Weighted cluster bounds for the Hubbard model on the chain of linked squares at n = 1

Spin-½ electrons move on an infinite one-dimensional lattice with sites A, B, C and D in each cell. Each cell's bonds, with the far end's cell offset in brackets, are of two types:
  α (in squares): A–B, A–C, B–D, C–D, with t = 1
  β (links): D–A(1), with t = 0.5
Coordination numbers are 3 for A and D, and 2 for B and C.

  H = −Σ_bonds t T_ij + Σ_sites (U/2) q_i²,

with T_ij = Σ_σ (c†_iσ c_jσ + h.c.) and q_i = n_i − 1. Here U = 10. There is n = 1 electron per site, and e is the ground-state energy per site. How well do clusters of 2 to 8 sites, and stars, bound e from below?

Bounds are rounded outwards (lower ones down, upper ones up), and levels are rounded down unless marked “about”. Gaps and percentages come from the printed numbers.

Single bonds. Sharing each site's terms equally among its bonds writes H as a sum of two-site operators h.
  α, 4 per cell (1 = A, 2 = B): h = −T_12 + (5/3) q_1² + 2.5 q_2². Its covalent and even ionic singlets form [[0, −2], [−2, 25/6]]. With N = 0 to 4 electrons the lowest levels are 25/6, 1, 25/12 − (1/12)√1201 ≥ −0.8047, 1 and 25/6.
  β, 1 per cell (1 = D, 2 = A): h = −0.5 T_12 + (5/3)(q_1² + q_2²). Its covalent and even ionic singlets form [[0, −1], [−1, 10/3]]. The levels are 10/3, 7/6, 5/3 − (1/3)√34 ≥ −0.2770, 7/6 and 10/3.
The minima add, so e ≥ [4 × (−0.8047) − 0.277]/4 ≥ −0.8740.

Stars. Give each site its own terms and half of each of its bonds. Its neighbours then enter through a single orbital 2, with hopping ½√(Σt²).
  A and D: Σt² = 2 × 1² + 0.5², so h = −0.75 T_12 + 5 q_1², with lowest levels 5, 2.5 − 0.25√109 ≥ −0.1101, 2.5 − 0.5√34 ≥ −0.4155, 2.5 − 0.25√109 ≥ −0.1101 and 5 for N = 0 to 4.
  B and C: Σt² = 2 × 1², so h = −√0.5 T_12 + 5 q_1², with lowest levels 5, 2.5 − 1.5√3 ≥ −0.0981, 2.5 − 0.5√33 ≥ −0.3723, 2.5 − 1.5√3 ≥ −0.0981 and 5 for N = 0 to 4.
So e ≥ [2 × (−0.4155) + 2 × (−0.3723)]/4 = −0.3939.

Upper bounds come from trial states. Uncorrelated sites, filled at random so as to minimize just the on-site terms, have energy 0. A Hartree–Fock state in a doubled cell (local spins up to 0.48, hardly any net spin) gives e ≤ −0.208034. Matrix-product states of bond dimension 16 and 40 give e ≤ −0.281865 and −0.281867. A gap is the distance from a lower bound to −0.281867, relative to the energy 0.281867 gained over the uncorrelated sites.

Anderson's clusters. Averaging a ground state over the lattice's symmetries keeps its energy and gives equivalent terms equal means. The equivalent sites are A ~ D and B ~ C. So if a cluster operator h has the same total coefficient, for each type of term, as one cell of H, then 4e = ⟨h⟩, which is at least the lowest level λ of h over all sectors of particle number and Sᶻ. Particle–hole symmetry makes a chemical potential unnecessary. A cluster's means refer to the lowest state of h, or to a mixture if there are several. The table gives the lower bound on e when each total is shared equally, and when the shares are optimized. Sites are named by position, so B1 is site B of cell 1.
row | sites | shape | bonds | largest sector | equal weights | optimized | gap | seconds
(a) | B0 D0 A1 | path | 1α 1β | 9 | −0.872072 | −0.708132 | 151% | <0.1
(b) | B0 C0 D0 A1 | star | 2α 1β | 36 | −0.532784 | −0.389326 | 38% | <0.1
(c) | A0 B0 C0 D0 A1 | 4-ring, one dangling site | 4α 1β | 100 | −0.331387 | −0.285478 | 1.3% | <0.1
(d) | A0 B0 C0 D0 A1 B1 | 4-ring, two dangling sites | 5α 1β | 400 | −0.357481 | −0.285478 | 1.3% | 0.3
(e) | D0 A1 B1 C1 D1 A2 | 4-ring, two dangling sites | 4α 2β | 400 | −0.353722 | −0.282273 | 0.14% | 0.1
(f) | A0 B0 C0 D0 A1 B1 C1 | 4-ring, three dangling sites | 6α 1β | 1225 | −0.325365 | −0.285478 | 1.3% | 1
(g) | A0 B0 C0 D0 A1 B1 C1 D1 | two 4-rings | 8α 1β | 4900 | −0.292296 | −0.284145 | 0.81% | 4
With equal weights (d) and (e) each lose to some smaller cluster. Optimized, (c) with 5 sites beats every equal-weight row.

Number the sites as listed, from 1. Row (a) has bonds α 12, β 23. Its optimized weights round to
  h = −4 T_12 − 0.5 T_23 + 10 q_2² + 10 q_1².
With 0, 1, 2, … electrons the lowest levels are about 20.00, 5.99, −2.832, −2.833, −2.832, 5.99, 20.00. The proved minimum gives e ≥ −2.832583/4 ≥ −0.708146. A separate certificate, not shown, has less rounded coefficients, and its own minimum over all particle numbers gives −0.708132.

Row (b) has bonds α 13 23, β 34. Its optimized weights round to
  h = −4(T_13 + T_23)/2 − 0.5 T_34 + 10.01 q_3² − 0.01 q_4² + 10(q_1² + q_2²)/2.
The levels are about 20.00, 8.70, 2.52, −1.557, −1.557, −1.557, 2.52, 8.70, 20.00. The proved minimum gives e ≥ −1.557339/4 ≥ −0.389335. A separate certificate with less rounded coefficients gives −0.389326.

Row (c) has bonds α 12 13 24 34, β 45. Its optimized weights round to
  h = −1.241(T_12 + T_13)/2 − 2.759(T_24 + T_34)/2 − 0.5 T_45 + 0.707 q_1² + 9.299 q_4² − 0.006 q_5² + 10(q_2² + q_3²)/2.
The levels are about 20.00, 9.92, 4.12, −0.27, −1.142, −1.142, −1.142, −0.27, 4.12, 9.92, 20.00. The proved minimum gives e ≥ −1.141920/4 = −0.285480. A separate certificate with less rounded coefficients gives −0.285478.

Row (e) has bonds α 23 24 35 45, β 12 56. In its certificate, h is the sum over rows of the coefficient times the average of the operators.
operators | equal share | mean at equal shares (uncertified) | optimized coefficient, rounded
q_i² on A and D, total 10:
  q_1², q_6² | 1/2 | 0.003 | −0.003
  q_2², q_5² | 1/2 | 0.07 | 10.003
The terms that leave no choice add −4(T_23 + T_24 + T_35 + T_45)/4 − 0.5(T_12 + T_56)/2 + 10(q_3² + q_4²)/2.
The levels are about 20.00, 12.99, 6.84, 2.76, −1.129, −1.129, −1.129, −1.129, −1.129, 2.76, 6.84, 12.99, 20.00. The proved minimum gives e ≥ −1.129114/4 ≥ −0.282279. A separate certificate with less rounded coefficients gives −0.282273. Equal weights let ⟨q_2²⟩ exceed ⟨q_1²⟩ by 0.07, and the optimum brings both to about 0.05.

Reweighting (e) gains 0.071449, or 99.4% of its gap at equal weights.

Result: −0.282273 ≤ e ≤ −0.281867, a gap of 0.14%. The lower bound comes from the separate certificate for row (e). The best mean-field energy found, −0.208034, is too high by 0.073833 to 0.074239.